Weighted Anderson clusters for a spin-1 Heisenberg strip with three sites, one triangle and one pentagon per cell

Each cell n ∈ ℤ has spins aₙ, bₙ and cₙ of length 1 (ħ = 1), and

H = Σₙ [aₙ·bₙ + bₙ·aₙ₊₁ + aₙ·cₙ + cₙ·aₙ₊₂ + bₙ·bₙ₊₁].

Bound the ground-state energy per cell, e, by sharing each coupling among its copies in a finite cluster, equally and then optimally.

Gaps come from the printed, rounded bounds. A tiny safety margin can put a bound just below a level that is a round number.

If the translates of K add up to H, then e is at least K's lowest level. All bounds are verified and rounded outwards. On the consecutive sites b₁, c₁, a₂, b₂, c₂, a₃ (written b₁…a₃), equal shares give

K = a₂·b₂ + (1/2) (b₁·a₂ + b₂·a₃) + a₂·c₂ + c₁·a₃ + b₁·b₂.

The lowest sectors of K begin at −6.40503 for total spin 0 (15 multiplets), −6.067 for 1 (36), −5.180 for 2 (40) and −3.695 for 3 (29). So e ≥ −6.406.

The lowest multiplet has ⟨b₁·a₂⟩ = 0.69 and ⟨b₂·a₃⟩ = −0.69. To first order, moving part of a positive coupling to a copy with a higher mean raises the level. Optimizing and rounding gives

K = a₂·b₂ + b₁·a₂ + a₂·c₂ + c₁·a₃ + b₁·b₂.

The lowest sectors of K begin at −6.00000 for total spin 0, −6.00000 for 1, −5.000 for 2 and −4 for 3. So e ≥ −6.00001. This cluster's −6 in the table below was confirmed in exact arithmetic.

Matrix-product states of bond dimension χ give e ≤ −3.873 (χ = 2), −4.248 (χ = 4), −4.449 (χ = 8), −4.500 (χ = 16), −4.523 (χ = 32) and −4.531 (χ = 48). For 6 of the 9 clusters tried, picked by their results, the table has the lower bound with equal shares, that level's total spin, and the bound with optimized shares. A gap is the distance to −4.531 as a fraction of |e| ≈ 4.531.

cluster | spins | states | equal shares | total spin | gap | optimized | gap | time
b₁…a₃ | 6 | 729 | −6.406 | 0 | 41% | −6 | 32% | 0.05 s
a₁…a₃ | 7 | 2187 | −5.790 | 0 | 28% | −5.515 | 22% | 0.1 s
b₁…b₃ | 7 | 2187 | −5.734 | 1 | 27% | −5.724 | 26% | 0.06 s
c₁…c₃ | 7 | 2187 | −5.803 | 1 | 28% | −5.00001 | 10% | 0.1 s
b₁…c₃ | 8 | 6561 | −5.172 | 2 | 14% | −4.911 | 8.4% | 0.5 s
b₁…a₄ | 9 | 19683 | −5.155 | 1 | 14% | −4.907 | 8.3% | 2 s

So −4.907 ≤ e ≤ −4.531. The lower bound comes from the row b₁…a₄, by a separate certificate that is not printed. Optimized, c₁…c₃ already beats the −5.155 of nine spins with equal shares. On c₁…c₃ optimizing gains 0.80299. With the rest kept equal, reweighting aₙ·bₙ alone recovers 57% of the unrounded gain; aₙ·cₙ alone, 20% (separate gains need not add up).

On b₁…a₄, the rounded shares below, listed from left to right, prove e ≥ −4.909. This cluster's −4.907 in the table above uses the shares before rounding. At the optimum, some state of the lowest level gives all copies of a term one mean. The means are uncertified.

term | copies' means at equal shares | new shares | common mean at the optimum | trial state
aₙ·bₙ | 0.19, −0.73 | 0.27, 0.73 | −0.394 | −0.538
bₙ·aₙ₊₁ | −0.61, −0.01, −1.25 | 0.16, 0.84, 0 | −0.525 | −0.538
aₙ·cₙ | −1.59, −1.43 | 0.06, 0.94 | −1.409 | −1.294
cₙ·aₙ₊₂ | −1.43, −1.32 | 0.97, 0.03 | −1.427 | −1.291
bₙ·bₙ₊₁ | −1.63, −1.12 | 0.34, 0.66 | −1.152 | −0.871

With coupling J on bₙ·bₙ₊₁, the cluster b₁…a₃ has these rounded best shares. The upper bounds use χ ≤ 16.

J | equal-share bound | shares of bₙ·aₙ₊₁ | e ≥ | e ≤
0.25 | −5.426 | 0.5, 0.5 | −5.426 | −4.616
0.5 | −5.543 | 0.75, 0.25 | −5.415 | −4.390
1.5 | −7.320 | 1, 0 | −7 | −5.014
2 | −8.262 | 1, 0 | −8 | −5.627